Ground-state energy in 16 dimensions of matter with the Gaussian core exp(−4r²)

Identical classical particles lie in 16 dimensions at mean density 1, with the pair energy v(r) = exp(−4r²). Bound e₀, the infimum of the energy per particle e over all periodic configurations, with any cell and any number of particles in it.

Bounds are rounded outwards (lower ones down, upper ones up). Gaps come from the printed bounds.

Write v = s + w with s ≥ 0 and ŵ ≥ 0. This Gaussian has v̂(0) = (π/4)⁸ = 0.1448, less than v(0) = 1, so take s = v and w = 0. Poisson summation gives
e = b + ½ Σ n s(r) + ½ Σ m ŵ(k),
where n is the mean number of partners at distance r, m ≥ 0 is the Bragg intensity at |k| > 0 (1 for each reciprocal vector of a lattice), and transforms use exp(−2πik·x). Both sums are nonnegative, as in Onsager's argument, so e₀ ≥ b = [ŵ(0) − w(0)]/2 = 0.

Crystals, with the nonzero sum taken over all shells and its tail bounded:
crystal | first two r (n) | ½ Σ n s | first two k (m) | e, at most
Barnes–Wall | 1.682 (4320), 2.06 (61440) | 0.027711 | 1.682 (4320), 2.06 (61440) | 0.02772
D₁₆⁺ | 1.414 (480), 2 (61920) | 0.084015 | 1.414 (480), 2 (61920) | 0.08402
D₁₆ | 1.354 (480), 1.915 (29152) | 0.162654 | 1.044 (32), 1.477 (480) | 0.16266
D₁₆* | 1.044 (32), 1.477 (480) | 0.248994 | 1.354 (480), 1.915 (29152) | 0.24900
ℤ¹⁶ | 1 (32), 1.414 (480) | 0.3891201 | 1 (32), 1.414 (480) | 0.38913

The sums can't both be small. For any radial Schwartz function g, Σ n g(r) − Σ m ĝ(k) = ĝ(0) − g(0), so g ≤ s and ĝ ≥ −ŵ give Cohn and Kumar's bound e₀ ≥ b + [ĝ(0) − g(0)]/2. One shell, the same in r and k, satisfies this identity for every cubic in x = πr² times e⁻ˣ if x² − 15x + 45 = 0 and n = m = eˣ/((1/4)x − 1). The larger root is x = 10.85, so r = 1.8588 and n = 30199. A cubic can thus gain at most (30199/2)(9.956×10⁻⁷ + 0), which rounds up to 0.0151. With x = πr² and y = πk², the transform takes x, x², x³ times e⁻ˣ to 8 − y, 72 − 18y + y², 720 − 270y + 30y² − y³ times e⁻ʸ. So
g = (0.021 + 0.00238x + 0.00141x² − 0.000127x³) e⁻ˣ has
ĝ = (0.05012 + 0.00653y − 0.0024y² + 0.000127y³) e⁻ʸ.
Interval arithmetic proves both inequalities for this pair, which gains 0.01456: e₀ ≥ 0.014.

Optimized polynomials, verified in the same way. Gaps are relative to the upper bound. The shells (uncertified) are the first with a weight over 0.001 in the relaxed optimum, the cheapest n, m ≥ 0 that obey Poisson's formula to that degree. No configuration need have them.
degree | r (n) | k (m) | lower bound | gap | seconds
3 | 1.859 (3.02×10⁴) | 1.859 (3.02×10⁴) | 0.0150 | 46% | 0.05
7 | 1.778 (1.29×10⁴), 2.381 (1.06×10⁶) | 1.778 (1.29×10⁴), 2.38 (1.06×10⁶) | 0.02089 | 25% | 0.05
11 | 1.753 (9825), 2.288 (4.75×10⁵) | 1.753 (9825), 2.288 (4.75×10⁵) | 0.02275 | 18% | 0.08
19 | 1.741 (8620), 2.243 (3.16×10⁵) | 1.741 (8620), 2.243 (3.16×10⁵) | 0.02357 | 15% | 0.1
31 | 1.74 (8439), 2.235 (292911) | 1.739 (8439), 2.235 (292911) | 0.02365 | 15% | 0.2
So 0.02365 ≤ e₀ ≤ 0.02772.

On the Barnes–Wall crystal, the slack n (s − g)/2 or m (ŵ + ĝ)/2 of the last g is shared as 20.0% at r = 1.682, 28.6% at r = 2.06, 7.4% at r = 2.378, 11.5% at k = 1.682, 22.5% at k = 2.06, 6.6% at k = 2.378 and 3.4% farther out.